Band minimum with Rashba spin–orbit coupling and a Zeeman term, in a hexagonal lattice with plane group p6

A spin-½ particle in the infinite plane has H = p² + 0.6 p₁σy − 0.6 p₂σx + 0.2 σz + V, where p₁ and p₂ are the components of −i∇ along ∇x and across it (on the side of ∇y), and

V = −0.4 C₁ + 0.3 C₂ − 0.3 C₃
C₁ = cos(2x − y) + cos(x − 2y) + cos(x + y)
C₂ = cos(3x − y) + cos(2x − 3y) + cos(x + 2y)
C₃ = cos(3x − 2y) + cos(2x + y) + cos(x − 3y)

The coordinates are the phases bᵢ·r of the cell's reciprocal basis, so ∇² = ∂x² + ∂x∂y + ∂y², with energies in units of ħ²b₁²/2m. Reciprocal vectors G = (h, j) have integer entries, and |G|² = h² + hj + j². Bound its least energy E₁ over all Bloch vectors.

Bounds are rounded outwards (lower ones down, upper ones up), and squared distances are rounded up. Percentages come from the printed numbers.

Term by term V ≥ −(0.4×3 + 0.3×3 + 0.3×3) = −3, and subdividing the cell proves V ≥ v = −1.21. First bound E₀, the least energy of p² + V, whose eigenfunction is positive and so fully symmetric.

function | t = p² | mean square
f₁ = 1 | 0 | 1
f₂ = cos x + cos y + cos(x − y) | 1 | 3/2
f₃ = cos(2x − y) + cos(x − 2y) + cos(x + y) | 3 | 3/2
f₄ = cos 2x + cos 2y + cos(2x − 2y) | 4 | 3/2
f₅ = cos(3x − y) + cos(2x − 3y) + cos(x + 2y) | 7 | 3/2
f₆ = cos(3x − 2y) + cos(2x + y) + cos(x − 3y) | 7 | 3/2
f₇ = cos 3x + cos 3y + cos(3x − 3y) | 9 | 3/2
f₈ = cos(4x − 2y) + cos(2x − 4y) + cos(2x + 2y) | 12 | 3/2
f₉ = cos(4x − y) + cos(3x − 4y) + cos(x + 3y) | 13 | 3/2
f₁₀ = cos(4x − 3y) + cos(3x + y) + cos(x − 4y) | 13 | 3/2
f₁₁ = cos 4x + cos 4y + cos(4x − 4y) | 16 | 3/2
f₁₂ = cos(5x − 2y) + cos(3x − 5y) + cos(2x + 3y) | 19 | 3/2
f₁₃ = cos(5x − 3y) + cos(3x + 2y) + cos(2x − 5y) | 19 | 3/2

C₁f₁ = f₃
C₂f₁ = f₅
C₃f₁ = f₆
Vf₁ = −0.4 f₃ + 0.3 f₅ − 0.3 f₆
C₁f₃ = (3/2) f₁ + f₃ + f₇ + (1/2) f₈
C₂f₃ = (1/2) f₂ + (1/2) f₄ + (1/2) f₆ + (1/2) f₁₀ + (1/2) f₁₁ + (1/2) f₁₂
C₃f₃ = (1/2) f₂ + (1/2) f₄ + (1/2) f₅ + (1/2) f₉ + (1/2) f₁₁ + (1/2) f₁₃
Vf₃ = −0.6 f₁ − 0.4 f₃ − 0.15 f₅ + 0.15 f₆ − 0.4 f₇ − 0.2 f₈ − 0.15 f₉ + 0.15 f₁₀ + 0.15 f₁₂ − 0.15 f₁₃

Orthogonal to f₁ and f₃, p² + V ≥ t + v ≥ 1 − 1.21 = −0.21. So E = −0.211 is a lower bound if the Schur complement of p² + V − E on f₁ and f₃ is nonnegative. Each other function lowers that by at most the product of its couplings over t + v − E, which leaves [[a, b], [b, c]], with
a = 0.211 − 0.27/6.001 ≥ 0.166
c = 4.2165 − 0.0675/6.001 − 0.24/8.001 − 0.06/11.001 − 0.0675/12.001 − 0.0675/18.001 ≥ 4.1604
|b| = |−0.6 + 0.135/6.001| ≤ 0.5776
As a > 0 and ac ≥ b², E₀ ≥ −0.211. From above, f₁ + u f₃ has energy (−1.2 u + 3.9 u²)/(1 + 1.5 u²), and u = 0.15 gives E₀ ≤ −0.089. More functions give −0.1213 ≤ E₀ ≤ −0.1212.

Without V the least energy is min [p² − √(0.36 p² + 0.04)] = −0.2, so E₁ ≥ −1.410. Multiplying the minimizing spinor plane wave by that eigenfunction gives E₁ ≤ E₀ − 0.2 ≤ −0.321. Completing squares, H = (p₁ + 0.3σy)² + (p₂ − 0.3σx)² − 0.18 + 0.2σz + V. A gauge field, even a matrix one, can't bring the kinetic energy below that of the spinor's modulus, so this diamagnetic inequality gives E₁ ≥ E₀ − 0.18 − 0.2 ≥ −0.502. Or give a share s of p² to the spin terms and the rest to V, and add the two parts' least energies. These rows include the best of s = 0.1, 0.2, …, 0.9:

s | spin part ≥ | lattice part ≥ | E₁ ≥
0.2 | −0.473 | −0.152 | −0.625
0.4 | −0.270 | −0.202 | −0.472
0.6 | −0.217 | −0.294 | −0.511

V's symmetries, with the spin turned to match, leave 1/6 of the zone, a triangle with corners Γ = (0, 0), K′ = (2/3, −1/3) and K = (1/3, 1/3). Keep 218 spinor waves, and use H ≥ p² − 0.6 |p| − 1.41 on the rest, with |p| ≥ |G| − max |k|, in a Schur complement at energy 0.4, to get a lower matrix. Cut the domain into cells, and let μ be the lower matrix's least eigenvalue at k, which is at most the lowest band there. For any point c, μ − |k − c|² is concave in k, so its least value at the corners bounds the whole cell. With rounded entries, eight triangles give E₁ ≥ −0.340:

corners | μ there | c | squared distance to c | least difference
Γ, (1/6, −1/12), (1/12, 1/12) | −0.335, −0.331, −0.331 | (0.07, 0) | 0.005, 0.009, 0.009 | −0.340
(1/12, 1/12), (1/6, −1/12), (1/6, 1/24) | −0.331, −0.331, −0.328 | (0.12, 0) | 0.006, 0.006, 0.006 | −0.337
(1/12, 1/12), (1/6, 1/24), (1/6, 1/6) | −0.331, −0.328, −0.315 | (0.1, 0.09) | 0.001, 0.004, 0.016 | −0.332
(1/6, −1/12), (1/4, 0), (1/6, 1/24) | −0.331, −0.321, −0.328 | (0.17, −0.03) | 0.004, 0.010, 0.005 | −0.335
(1/6, −1/12), (1/3, −1/6), (1/4, 0) | −0.331, −0.315, −0.321 | (0.19, −0.06) | 0.002, 0.017, 0.011 | −0.333
(1/6, 1/24), (1/4, 0), (1/6, 1/6) | −0.328, −0.321, −0.315 | (0.17, 0.05) | 0.001, 0.005, 0.014 | −0.329
(1/6, 1/6), (1/3, −1/6), K | −0.315, −0.315, −0.219 | (0.31, 0) | 0.025, 0.025, 0.120 | −0.340
(1/3, −1/6), K′, K | −0.315, −0.219, −0.219 | (0.33, −0.01) | 0.025, 0.110, 0.120 | −0.340

Ritz's value at Γ gives E₁ ≤ −0.334074. The slack is the distance to the best upper bound, as a share of E₀ − E₁ ≈ 0.213. Now bisect the worst cell repeatedly, each half keeping its parent's bound if that is better. Here the corner values and distances aren't rounded.

method | E₁ ≥ | slack | time
diamagnetic | −0.502 | 79% | –
sharing, s = 0.4 | −0.472 | 65% | –
one triangle | −0.382 | 23% | 43 ms
eight triangles | −0.3391 | 2.4% | 0.4 s
30 triangles | −0.334157 | 0.039% | 1.6 s

So −0.334157 ≤ E₁ ≤ −0.334074. The spin terms gain between 1.06 and 1.07 times what they do without V. At other couplings:

spin–orbit terms times | E₀ − E₁ | without V | a near-best k
0.5 | [0.202, 0.203] | 0.200 | (0, 0)
1 | [0.212, 0.213] | 0.200 | (0, 0)
1.5 | [0.275, 0.277] | 0.252 | (0.41, −0.03)